Is there a complete gap above band 6 of a tetragonal lattice with space group P4₁22?

An atom in the infinite continuum has H = −∇² + V with

V = −0.8 (cos x + cos y) + 1.5 (sin x sin z − sin y cos z).

The coordinates are the phases bᵢ·r of the cell's reciprocal basis, so ∇² = ∂x² + ∂y² + 0.75∂z², with energies in units of ħ²b₁²/2m. Reciprocal vectors G = (h, j, l) have integer entries, and |G|² = h² + j² + 0.75l². Bound Δ = min E₇(k) − max E₆(k), over the whole Brillouin zone of the primitive cell.

Bounds are rounded outwards (lower ones down, upper ones up), and squared distances are rounded up. Percentages and bounds on Δ come from the printed numbers, unless marked “before rounding” or “by slope”.

Term by term V ≥ −(0.8×2 + 1.5×2) = −4.6, and subdividing the cell proves V ≥ v = −2.66. Treated as separate oscillators (uncertified), the wells give no gap above band 6, to the digits shown.

well at (in units of π) | per primitive cell | V | curvatures κ | quanta √(2κ) | lowest level
(1.71, 0.29, 1/4) | 4 | −2.66 | 0.517, 1.33, 2.08 | 1.02, 1.63, 2.04 | −0.32

Symmetry and time reversal leave 1/16 of the zone, a polyhedron with corners Γ = (0, 0, 0), Z = (0, 0, 1/2), X = (1/2, 0, 0), R = (1/2, 0, 1/2), M = (1/2, 1/2, 0) and A = (1/2, 1/2, 1/2), where |k|² ≤ 11/16. Plane waves up to a cutoff give upper bounds. On the rest H(k) ≥ d(G) = (|G| − |k|max)² − 2.66. If every d exceeds 1, subtracting Σ V|G⟩⟨G|V/(d − 1) over them (Schur) gives a lower matrix, whose levels below 1 are lower bounds at every k. Where a coarse search puts the edges, the two matrices give:

G² up to | waves | least d | E₆ at Z | E₇ at M
3 | 29 | (√4 − 0.829)² − 2.66 ≈ −1.3 | ≤ 0.8530, no lower bound | ≤ 0.9641, no lower bound
5.75 | 81 | (√6.75 − 0.829)² − 2.66 ≈ 0.5 | ≤ 0.6877, no lower bound | ≤ 0.6143, no lower bound
9.75 | 147 | (√10 − 0.829)² − 2.66 ≈ 2.8 | [0.6514, 0.6587] | [0.5613, 0.5903]
14.75 | 277 | (√15.75 − 0.829)² − 2.66 ≈ 7.2 | [0.65631, 0.65647] | [0.58120, 0.58160]
20 | 455 | (√20.75 − 0.829)² − 2.66 ≈ 11.2 | [0.6563686, 0.6563718] | [0.5813669, 0.5813757]

With 455 waves, the symmetry points and corners show that Δ ≤ 0.5814 − 0.6563 = −0.0749:

k | levels for V = 0 | lower bands, roughly | E₆ | E₇
Γ | 0, 3/4 (×2), 1 (×4) | −0.957, −0.447, −0.447, 0.420, 0.498 | [0.5655, 0.5656] | [0.7965, 0.7966]
Z | 3/16 (×2), 19/16 (×8) | −0.818, −0.818, 0.025, 0.025, 0.656 | [0.6563, 0.6564] | [0.7390, 0.7391]
X | 1/4 (×2), 1 (×4), 5/4 (×4) | −0.915, −0.518, −0.400, 0.219, 0.466 | [0.5390, 0.5391] | [0.6936, 0.6938]
R | 7/16 (×4), 23/16 (×8) | −0.786, −0.786, −0.090, −0.090, 0.592 | [0.5919, 0.5920] | [0.8078, 0.8079]
M | 1/2 (×4), 5/4 (×8) | −0.873, −0.472, −0.472, 0.079, 0.503 | [0.5029, 0.5030] | [0.5813, 0.5814]
A | 11/16 (×8) | −0.752, −0.752, −0.159, −0.159, 0.452 | [0.4524, 0.4525] | [0.7911, 0.7913]

In between, use that H(k) − |k|² is affine in k. Cut the domain into eight cells and freeze the six lowest states of each centre. Their top Ritz value is at least E₆ and convex in k, so the corners prove E₆ ≤ 0.8754:

corners (worst 6 cells) | top Ritz value there
(1/4, 1/4, 1/4), (1/2, 1/4, 1/4), M, A | 0.7050, 0.6599, 0.8754, 0.5282
Γ, X, R, (1/4, 1/4, 1/4) | 0.7405, 0.6342, 0.8397, 0.7208
(1/4, 1/4, 1/4), Z, R, A | 0.6779, 0.8267, 0.7277, 0.6074
Γ, Z, R, (1/4, 1/4, 1/4) | 0.7460, 0.7816, 0.8007, 0.7200
Γ, X, M, (1/4, 1/4, 1/4) | 0.7744, 0.6887, 0.7135, 0.6687
(1/4, 1/4, 1/4), X, R, (1/2, 1/4, 1/4) | 0.7099, 0.6701, 0.7565, 0.6841

For E₇, cut the domain afresh, and in each cell add to the lower matrix a large multiple of the projector on the centre's six lowest states. That has rank six, so the least eigenvalue μ is still at most E₇. For any point c, μ − |k − c|² is concave in k, so its least value at the corners bounds the whole cell. With rounded entries this gives E₇ ≥ 0.4234:

corners (worst 6 cells) | μ there | c | squared distance to c | least difference
Γ, X, M, (1/4, 1/4, 1/4) | 0.6156, 0.5967, 0.5011, 0.6669 | (0.31, 0.31, 0) | 0.1922, 0.1322, 0.0722, 0.0541 | 0.4234
(1/4, 1/4, 1/4), (1/2, 1/4, 1/4), M, A | 0.6212, 0.6503, 0.4608, 0.6760 | (0.49, 0.49, 0.01) | 0.1584, 0.1009, 0.0003, 0.1803 | 0.4605
(1/4, 1/4, 1/4), X, M, (1/2, 1/4, 1/4) | 0.6589, 0.6258, 0.4877, 0.6313 | (0.5, 0.39, 0) | 0.1290, 0.1521, 0.0121, 0.0665 | 0.4737
(1/4, 1/4, 1/4), Z, R, A | 0.6470, 0.5793, 0.7106, 0.6331 | (0.22, 0.22, 0.5) | 0.0487, 0.0968, 0.1268, 0.1568 | 0.4763
Γ, X, R, (1/4, 1/4, 1/4) | 0.5719, 0.5613, 0.6329, 0.6438 | (0.26, 0, 0.15) | 0.0845, 0.0745, 0.1495, 0.0701 | 0.4834
Γ, Z, R, (1/4, 1/4, 1/4) | 0.5859, 0.6347, 0.6528, 0.6640 | (0.21, 0, 0.21) | 0.0772, 0.1072, 0.1472, 0.0653 | 0.5056

Conversely, E₆ ≥ 0.680226 at about (0, 0, 0.399), found by the bisection below, and E₇ ≤ 0.5813757 at M, so Δ ≤ −0.0988503. The slack is the distance to that, as a share of its size. Now bisect the worst cell repeatedly, each half keeping its parent's bound if that is better. Here the corner values and distances aren't rounded. For comparison, the last column uses only that √(E + 2.66) has slope at most 1 in k, with at least as many cells.

cells | max E₆ ≤ | min E₇ ≥ | Δ ≥ | slack | time | Δ ≥, by slope
3 + 3 | 1.2075 | 0.2622 | −0.9453 | 856% | 2.4 s | −3.2982
8 + 8 | 0.8754 | 0.4268 | −0.4486 | 354% | 8.6 s | −2.5062
40 + 40 | 0.7154 | 0.5726 | −0.1428 | 44% | 48 s | −1.4460
200 + 200 | 0.680231 | 0.581366 | −0.098865 | 0.015% | 220 s | −0.7589

So −0.098865 ≤ Δ ≤ −0.0988503, and the bands overlap. Before rounding, the cutoff's uncertainty in the two levels behind the upper bound makes up nearly all of this interval. Discarding the cells whose bounds rule them out puts the maximum within 0.001 of (0, 0, 0.399) and the minimum within 0.0065 of M, up to symmetry, so the overlap is indirect. The symmetry points and corners alone overestimate Δ by at least 0.5813 − 0.6564 + 0.09885 = 0.02375.

The same proof at other depths gives:

V scaled by | max E₆ | min E₇ | Δ
0.5 | [1.1261, 1.1263] | [0.9766, 0.9867] | [−0.1497, −0.1394]
1 | [0.680226, 0.680231] | [0.581366, 0.5813757] | [−0.098865, −0.0988503]
1.5 | [0.1482, 0.1483] | [0.0558, 0.0560] | [−0.0925, −0.0922]
2 | [−0.4829, −0.4815] | [−0.5346, −0.5323] | [−0.0531, −0.0494]